Exact dimer ground states of a spin-½ chain with one dimer per cell

Each cell n ∈ ℤ has spins aₙ and bₙ of length ½ (ħ = 1), in that order. With Tₙ = aₙ + bₙ,

H = D + λV, D = Σₙ 0.5 Tₙ², V = Σₙ [bₙ·Tₙ₊₂ + bₙ·Tₙ₊₁ − aₙ₊₁·Tₙ].

Singlets on these dimers have energy 0. Bracket the range −λ₋ ≤ λ ≤ λ₊ in which no state is lower.

Bounds are rounded outwards (lower ones down, upper ones up), but values after ≈ are rounded to the nearest. Percentages come from the printed bounds.

If C is a spin, or a sum of spins, outside a dimer of total spin T, and has length at most ℓ, then −r T²/2 ≤ C·T ≤ ℓ T²/2, with r = 1 for ℓ = ½ and ℓ + 1 otherwise, the triplet being the worst case. H ≥ 0 as long as each dimer's term in D pays for its terms in λV.

For λ > 0, the terms of V, grouped by dimer, obey (bₙ₋₂ + bₙ₋₁)·Tₙ − aₙ₊₁·Tₙ ≥ −(2 + 1/2) Tₙ²/2, so λ₊ ≥ 2/5. H is also the sum of the translates of

0.15 T₂² + 0.225 T₃² + 0.125 T₄² + λ[0.4 b₁·T₃ + 0.6 b₂·T₄ + 0.65 b₂·T₃ + 0.35 b₃·T₄ − 0.9 a₃·T₂ − 0.1 a₄·T₃],

which on b₁…b₄ first turns negative at |λ| = 0.5388 for total spin ½, 0.5687 for 3/2 and 1.1496 for 5/2 (and no sooner for any other), so λ₊ ≥ 0.538.

Any state with ⟨λV⟩ < 0 wins once |λ| > ⟨D⟩/|⟨V⟩|. Trial states that gained little or nothing are left out. As a product state that repeats every cell, couple b₁ with a₃ to a singlet, so that ⟨b₁·a₃⟩ = −3/4. Per cell this has ⟨D⟩ = 3/4 and ⟨V⟩ = −3/4, so λ₊ ≤ 1. The best state of a finite run, with singlets elsewhere, gives λ₊ ≤ 0.9616 on a₁…b₃ (total spin 1), 0.8148 on a₁…b₄ (1), 0.7581 on a₁…b₅ (1) and 0.7295 on a₁…b₆ (1). Matrix-product states of bond dimension χ give λ₊ ≤ 0.23168/0.32546 ≤ 0.7119 (χ = 8), 0.17910/0.25875 ≤ 0.6922 (χ = 16) and 0.17654/0.25618 ≤ 0.6892 (χ = 32). The shares printed above for b₁…b₄ are rounded, so its optimized bound below is higher. Sharing each term among its copies in a cluster, equally or optimally, gives these lower bounds on λ₊:

best cluster tried of each length | equal shares | optimized | short of 0.6892 by | time
b₁…b₃ | 0.4409 | 0.457 | 34% | 0.03 s
a₁…b₃ | 0.448 | 0.530 | 23% | 0.03 s
b₁…b₄ | 0.462 | 0.540 | 22% | 0.05 s
a₁…b₄ | 0.510 | 0.586 | 15% | 0.06 s
b₁…b₅ | 0.494 | 0.598 | 13% | 0.1 s
a₁…b₅ | 0.535 | 0.620 | 10% | 0.2 s
b₁…b₆ | 0.515 | 0.623 | 9.6% | 0.9 s
a₁…b₆ | 0.551 | 0.6389 | 7.3% | 5 s

So 0.6389 ≤ λ₊ ≤ 0.6892. The lower bound comes from the row a₁…b₆, and the upper from the state with χ = 32, by separate certificates that are not printed.

For λ < 0, the terms of −V, grouped by dimer, obey aₙ₊₁·Tₙ − (bₙ₋₂ + bₙ₋₁)·Tₙ ≥ −(1 + 1) Tₙ²/2, so λ₋ ≥ 1/2. H is also the sum of the translates of

0.11 T₁² + 0.25 T₂² + 0.14 T₃² + λ[b₁·T₃ + 0.9 b₁·T₂ + 0.1 b₂·T₃ − 0.56 a₂·T₁ − 0.44 a₃·T₂],

which on a₁…b₃ first turns negative at |λ| = 2.2477 for total spin 0, 0.6456 for 1, 0.6567 for 2 and 2.0000 for 3, so λ₋ ≥ 0.645.

As a product state that repeats every two cells, couple a₁ with a₂ to a singlet, so that ⟨a₁·a₂⟩ = −3/4; point b₁, b₂ up. Per cell this has ⟨D⟩ = 3/4 and ⟨V⟩ = 7/8, so λ₋ ≤ 6/7 ≈ 0.8571. Finite runs give λ₋ ≤ 0.8274 on a₁…b₅ (total spin 1) and 0.8010 on a₁…b₆ (1). Matrix-product states give λ₋ ≤ 0.68352/0.92141 ≤ 0.7419 (χ = 4), 0.60144/0.83219 ≤ 0.7228 (χ = 8) and 0.58355/0.81045 ≤ 0.7201 (χ = 16). The shares printed above for a₁…b₃ are rounded, so its optimized bound below is higher. Clusters give these lower bounds on λ₋:

best cluster tried of each length | equal shares | optimized | short of 0.7201 by | time
b₁…b₃ | 0.566 | 0.585 | 19% | 0.02 s
a₁…b₃ | 0.577 | 0.648 | 10% | 0.03 s
b₁…b₄ | 0.574 | 0.660 | 8.3% | 0.04 s
a₁…b₄ | 0.596 | 0.675 | 6.3% | 0.06 s
b₁…b₅ | 0.602 | 0.680 | 5.6% | 0.09 s
a₁…b₅ | 0.614 | 0.689 | 4.3% | 0.2 s
b₁…b₆ | 0.626 | 0.692 | 3.9% | 0.8 s
a₁…b₆ | 0.629 | 0.698 | 3.1% | 4 s

So 0.698 ≤ λ₋ ≤ 0.7201. The lower bound comes from the row a₁…b₆, and the upper from the state with χ = 16, by separate certificates that are not printed.